Adsorbed layer on the checkerboard lattice, with V₁, V₂, V₂′ and V₄

The infinite checkerboard lattice consists of the integer points (x, y) with x + y odd, with metric R² = x² + y². Only symmetries that also keep the grid of points with x and y both even count. Each site has an occupation n = 0 or 1, and H = Σ V nᵢnⱼ, counting each pair once, with couplings labelled by symmetry class. The particles model adatoms on the bridge sites of an fcc(100) face, ignoring any lower symmetry of the substrate.

class | R² | example | pairs per site
1 | 2 | (1,0) to (0,1) | 2
2 | 4 | (−1,0) to (1,0) | 1
2′ | 4 | (0,1) to (2,1) | 1
4 | 10 | (3,0) to (0,1) | 4

Bound the least energy per site E₀ at each coverage θ from 0 to 1/2, for (V₁, V₂, V₂′, V₄) = (−5, 2, 3, 1), (6, 1, 2, −1), (10, 4, −1, −2) and (3, 2, 1, −1).

With spatial averages θ = ⟨n⟩ and P = ⟨nᵢnⱼ⟩, the energy per site is E = 2V₁P₁ + V₂P₂ + V₂′P₂′ + 4V₄P₄. An inequality that holds in every state of a small cluster can be averaged over all the cluster's symmetry images. That makes it a linear constraint on these moments in any configuration, periodic or not. Below, a, b, c, … are the values on a cluster's sites, in order, and brackets give the classes of their pairs. Coexisting domains of two structures attain the chord between their points (θ, E). Kanamori's method proves a chord to be E₀ by writing E minus the chord as a sum of nonnegative terms.

For (−5, 2, 3, 1), E = −10P₁ + 2P₂ + 3P₂′ + 4P₄. A search of periodic cells suggests these structures, with moments (θ, P₁, P₂, P₂′, P₄):
I: the empty lattice; (0, 0, 0, 0, 0); E = 0
II: particles only where x − y ≡ 0 mod 3 (6-site cell); (1/3, 1/6, 0, 0, 0); E = −5/3
III: particles only where x − y ≡ 1, 3 mod 8 (8-site cell); (1/2, 3/8, 1/4, 1/4, 1/8); E = −2

On the right triangle a (1,0), b (0,1), c (2,1) [ab, ac in class 1; bc in 2′], the integer N = b+c−a has ⟨N⟩ = θ and ⟨N²⟩ = 3θ − 4P₁ + 2P₂′, so N(N−1) ≥ 0 gives L₁ = θ − 2P₁ + P₂′ ≥ 0.
On the right triangle a (−1,0), b (1,0), c (0,1) [ac, bc in 1; ab in 2], (a+b−c)(a+b−c−1) ≥ 0 gives L₂ = θ − 2P₁ + P₂ ≥ 0.
Chord I–II is exact, as E + 5θ = 3L₁ + 2L₂ + 4P₄ ≥ 0.
On (1,0), (−2,1), (1,2) [ac in 2′; ab, bc in 4], (a+b+c−1)(a+b+c−2) ≥ 0 gives L₃ = 1 − 3θ + P₂′ + 2P₄ ≥ 0.
On a (0,−1), b (1,0), c (3,0), d (0,1) [ab, bd in 1; ad, bc in 2; ac, cd in 4], N = a−b+c+d has ⟨N⟩ = 2θ and ⟨N²⟩ = 4θ − 4P₁ + 4P₄, so N(N−1) ≥ 0 gives L₄ = θ − 2P₁ + 2P₄ ≥ 0.
Chord II–III is exact, as E − (−2θ − 1) = 2L₁ + 2L₂ + L₃ + L₄ ≥ 0.

So at chemical potential μ the ground state has θ = 1/3 for −5 < μ < −2. A linear program at fixed θ also bounds E₀, starting from the range that the one-site moment leaves each term alone (Fréchet's inequalities). The table gives its bound at the θ of II and III as larger clusters are admitted, and the worst gap there, relative to the 7/4 by which III beats a random arrangement with the same θ, which has E = −1/4.

θ | 1/3 | 1/2 | gap
each term alone (Fréchet) | −10/3 | −5 | 171%
plus L on ≤ 3 sites | −5/3 | −5/2 | 29%
plus L on ≤ 4 sites | −5/3 | −2 | 0

For (6, 1, 2, −1), E = 12P₁ + P₂ + 2P₂′ − 4P₄. The candidates are:
I: θ = 0, E = 0
IV: particles only where 3x + y ≡ 1 mod 8 (8-site cell); (1/4, 0, 0, 0, 1/8); E = −1/2
V: particles only where y ≡ 0 mod 3 (6-site cell); (1/3, 0, 1/6, 1/6, 1/6); E = −1/6
VI: particles only where 3x + y ≡ 1, 3 mod 8 (8-site cell); (1/2, 1/8, 1/4, 1/4, 3/8); E = 3/4

On the sites of L₄, N = a+b−c+d has ⟨N⟩ = 2θ and ⟨N²⟩ = 4θ + 4P₁ − 4P₄, so N(N−1) ≥ 0 gives L₅ = θ + 2P₁ − 2P₄ ≥ 0.
Chord I–IV is exact, as E + 2θ = 2L₅ + 8P₁ + P₂ + 2P₂′ ≥ 0.
On the square a (1,0), b (0,1), c (2,1), d (1,2) [ab, ac, bd, cd in 1; ad, bc in 2′], N = a+b+c+d has ⟨N⟩ = 4θ and ⟨N²⟩ = 4θ + 8P₁ + 4P₂′, so (N−1)(N−2) ≥ 0 gives L₆ = 1 − 4θ + 4P₁ + 2P₂′ ≥ 0.
On the square a (0,−1), b (−1,0), c (1,0), d (0,1) [ab, ac, bd, cd in 1; ad, bc in 2], N = a+b+c+d has ⟨N⟩ = 4θ and ⟨N²⟩ = 4θ + 8P₁ + 4P₂, so (N−1)(N−2) ≥ 0 gives L₇ = 1 − 4θ + 4P₁ + 2P₂ ≥ 0.
Chord IV–V is exact, as E − (4θ − 3/2) = 2L₅ + L₆ + (1/2)L₇ + 2P₁ ≥ 0.
On (1,0), (3,0), (0,1) [ac in 1; ab in 2; bc in 4], (a−b+c)(a−b+c−1) ≥ 0 gives L₈ = θ + P₁ − P₂ − P₄ ≥ 0.
Chord V–VI is exact, as E − ((11/2)θ − 2) = (3/2)L₅ + L₆ + L₇ + L₈ ≥ 0.
So θ = 1/4 for −2 < μ < 4 and θ = 1/3 for 4 < μ < 11/2. At θ = 1/2 the linear program's bound, with Fréchet's inequalities always kept, drops from 3/4 to 1/2 without L₅, 1/4 without L₆, 0 without L₇ and 1/2 without L₈. No other single L matters there.

For (10, 4, −1, −2), E = 20P₁ + 4P₂ − P₂′ − 8P₄. The candidates are:
I: θ = 0, E = 0
VII: particles only at (3,0), (−2,1), (0,1), (3,2), with periods (4,4), (4,−4) (16-site 2√2×2√2 cell); (1/4, 0, 0, 1/8, 1/8); E = −9/8
V: θ = 1/3, E = −5/6
VI: θ = 1/2, E = 1/4

On (1,0), (−2,1), (0,1) [ac in 1; bc in 2′; ab in 4], (a−b+c)(a−b+c−1) ≥ 0 gives L₉ = θ + P₁ − P₂′ − P₄ ≥ 0.
Chord I–VII is exact, as E + (9/2)θ = (7/2)L₅ + L₉ + 12P₁ + 4P₂ ≥ 0.
Chord VII–V is exact, as E − ((7/2)θ − 2) = (7/2)L₅ + 2L₇ + L₉ + 4P₁ ≥ 0.
Chord V–VI is exact, as E − ((13/2)θ − 3) = (5/2)L₅ + 3L₇ + 2L₈ + L₉ ≥ 0.
So θ = 1/4 for −9/2 < μ < 7/2 and θ = 1/3 for 7/2 < μ < 13/2. At θ = 1/2 the linear program's bound drops from 1/4 to −1/6 without L₅, −3/4 without L₇ and 0 without L₉. No other single L matters there.

For (3, 2, 1, −1), E = 6P₁ + 2P₂ + P₂′ − 4P₄. The candidates are:
I: θ = 0, E = 0
IV: θ = 1/4, E = −1/2
VI: θ = 1/2, E = 0

Chord I–IV is exact, as E + 2θ = 2L₅ + 2P₁ + 2P₂ + P₂′ ≥ 0.
On the sites of L₃, (a−b+c)(a−b+c−1) ≥ 0 gives L₁₀ = θ + P₂′ − 2P₄ ≥ 0.
Chord IV–VI is exact, as E − (2θ − 1) = L₅ + L₇ + L₁₀ ≥ 0.
So θ = 1/4 for −2 < μ < 2. At θ = 1/2 the linear program's bound drops from 0 to −1/2 without L₇ and −1/2 without L₁₀. No other single L matters there.

The searches whose results were kept took 0.02 s, with candidate clusters and inequalities already listed.